Bosons with pair hopping on the rhombic chain at filling 1

Each site of the infinite rhombic chain (each hub A is linked to the next through two B sites in parallel) holds any number of bosons, n = b†b. An A site (1/3 of all) has 4 neighbours, and a B site has 2 neighbours.
H = −Σ_⟨ij⟩ K_ij + Σ u_i, with K_ij = b_i†b_j + (2/3)b_i†²b_j² + h.c. and u = 6n(n − 1).
Bound e, the lowest energy per site at mean density ⟨n⟩ = 1.

Bounds and percentage ranges are rounded outwards (lower ends down, upper ends up), and the tail's coefficients down. Gaps and other percentages come from the printed numbers.

Anderson's bound writes H as a sum of overlapping cluster Hamiltonians h, each at least its lowest level. A chemical potential handles the density: replacing u by v = u − 5n shifts e by −5. Each h conserves N = Σ n, so small N can be diagonalized (levels at or near the minimum are rounded down, to certified floors). For the tail of large N, h is bounded by a sum of one-site floors, since K_ij ≤ κ_i + κ_j with κ = (1/3)n + (2/3)n².
A bond, from A to B, has h = −K₁₂ + ¼v₁ + ½v₂. On |0, 2⟩, |1, 1⟩, |2, 0⟩ it is [1, −√2, −4/3; −√2, −15/4, −√2; −4/3, −√2, 1/2]. For N = 0…4 the lowest levels are 0, −3.054, −4.7193, −4.62, −3.223. For whole n the floor is (5/6)n² − (37/12)n ≥ 2n − 7.75 on A and (7/3)n² − (35/6)n ≥ 2n − 19/3 on B, so h ≥ 2N − 169/12, which is at least −4.0834 from N = 5 on. So e ≥ 5 + 4/3 × (−4.7193) ≥ −1.293.

For the star of bonds around an A site, let h be 0.98u − 1.76n at the centre, plus the mean of 1.88u − 2.86n − 3.84K over its 4 neighbours. For N = 0…7 the lowest levels are 0, −3.227, −4.992, −6.233, −6.962, −6.957, −4.927, −1.975. For whole n the floor is 3.32n² − 8.92n ≥ 3n − 10.56 on the centre and 2.18n² − 3.855n ≥ 3n − 4.99 on each of 4 tips, so h ≥ 3N − 30.52, which is at least −6.52 from N = 8 on.
For the star of bonds around a B site, let h be 0.06u − 0.28n at the centre, plus the mean of 0.01u + 0.025n − 0.08K over its 2 neighbours. For N = 0…5 the lowest levels are 0, −0.291, −0.3039, −0.3037, −0.279, −0.236, and none is below −0.174 from there to N = 21. For whole n the floor is (23/75)n² − (2/3)n ≥ 0.045n − 0.405 on the centre and (1/300)n² − (37/1200)n ≥ 0.045n − 0.43084 on each of 2 tips, so h ≥ 0.045N − 1.26668, which is at least −0.2767 from N = 22 on.
The stars add up to H with u replaced by u − 1.71n, so e ≥ 1.71 + 1/3 × (−6.962) + 2/3 × (−0.3039) ≥ −0.814.

Trial states bound e from above. The best Gutzwiller product of one-site states that was found has probabilities P(0), P(1), … ≈ 0.146, 0.692, 0.147, 0.014, 0.001, <0.001, … with |⟨b⟩| = 0.86 on A, and 0.110, 0.803, 0.081, 0.006, <0.001, … with |⟨b⟩| = 0.70 on B. From its unrounded amplitudes, on-site energy 1.5853 and hopping −1.8731 give e ≤ −0.287. Products of clusters of 2 and 1 sites, holding 1/4 of the bonds, give −0.335. A pair gas starts from n = 1 everywhere, with energy 0. Exciting a bond to (|2, 0⟩ + |0, 2⟩)/√2 costs Δ = 12, with matrix element τ = 2. Let ψ be the square root of a distribution that excites disjoint bonds with weight y² each, y = 0.15. As ψ ≥ 0 and no off-diagonal element of H is positive, other hops can be dropped, and a bond that is excited with probability w adds at most w(Δ − 2τ/y). The monomer–dimer recursion gives w ≥ 0.02025. With 4/3 bonds per site that adds at most −0.396, so e ≤ −0.396. Matrix-product states of bond dimension 2, 4, 8 and 12 give −0.451, −0.553, −0.600 and −0.605.

In the table, a cluster's bonds first have equal weights within a class, each with its share of its ends. Then each u, n and bond gets its own weight. The chemical potential is optimized for every entry. Sectors up to the listed N (lower for a row's smaller clusters) are certified one by one, on symmetric states, which hold the lowest level by Perron–Frobenius. A double star is a bond and every bond that touches it. 'With all neighbours' adds every adjacent site, and all bonds among them. A ball of radius 2 has the sites within two steps of one, and their bonds. An asterisk means that the tail's floor is reached, so a higher N could do better. Gaps from the reweighted bounds to −0.605 are relative to T = 1.59, the size of the hopping energy in the matrix-product state.
clusters | sites | N ≤ | states in the largest sector | e ≥ (equal) | e ≥ (reweighted) | gap | seconds
bonds | 2 | 24 | 25 | −1.292 | −1.292 | 43% | 0.1
4-rings | 4 | 10 | 91 | −0.843 | −0.843 | 15% | 0.09
stars | 5, 3 | 26 | 1683 | −0.863 | −0.812* | 13% | 2
double stars | 6 | 31 | 77430 | −0.781 | −0.726 | 7.6% | 95
bonds with all neighbours | 6 | 18 | 10516 | −0.757 | −0.719* | 7.2% | 5
4-rings with all neighbours | 8 | 19 | 62701 | −0.710 | −0.673 | 4.3% | 37
balls of radius 2 | 7, 8 | 19 | 62701 | −0.719 | −0.674* | 4.3% | 42

Once averaged over the lattice's symmetries, a state has the same ⟨n⟩, ⟨u⟩ and ⟨K⟩ throughout each class, and reweighting exploits that. The optimum of the equally weighted 4-rings with all neighbours has these uncertified averages:
part | averages | its best share of the class's u or K
α: 2 A sites of degree 4 | ⟨n⟩ = 1.02, ⟨u⟩ = 1.74 | 1.00
β: 2 B sites of degree 2 | ⟨n⟩ = 0.98, ⟨u⟩ = 0.79 | 0.80
γ: 4 B sites of degree 1 | ⟨n⟩ = 1.00, ⟨u⟩ = 0.79 | 0.20
4 bonds α–β | ⟨K⟩ = 1.29 | 0.71
4 bonds α–γ | ⟨K⟩ = 1.43 | 0.29
After reweighting, ⟨u⟩ = 1.76 on A sites, ⟨u⟩ = 0.87 on B sites and ⟨K⟩ = 1.38 on bonds. Leaving the weights of n, of u or of the bonds unoptimized gives −0.699, −0.704 or −0.705. With all weights free, also making equivalent sites agree on every P(n) up to n = 4 adds nothing visible. At the reweighted optimum (−0.673) the 8-site cluster has N = 7 and 8 with weights 0.03 and 0.97. Thus −0.673 ≤ e ≤ −0.605, and the Gutzwiller bound is too high by 20% to 25% of T.

With the hopping scaled by s, using reweighted stars:
s | e ≥ | Gutzwiller e ≤ | its largest |⟨b⟩|
1/4 | −0.033 | 0.000 | 0
1/2 | −0.152 | 0.000 | 0
3/4 | −0.401 (limited by the tail) | −0.002 | 0.33
5/4 | −1.394 | −0.882 | 0.97
As e is concave in s, the true hopping energy at s = 1 is at least (−1.394 + 0.605)/0.25 = −3.156 and at most (−0.605 + 0.152)/0.5 = −0.906.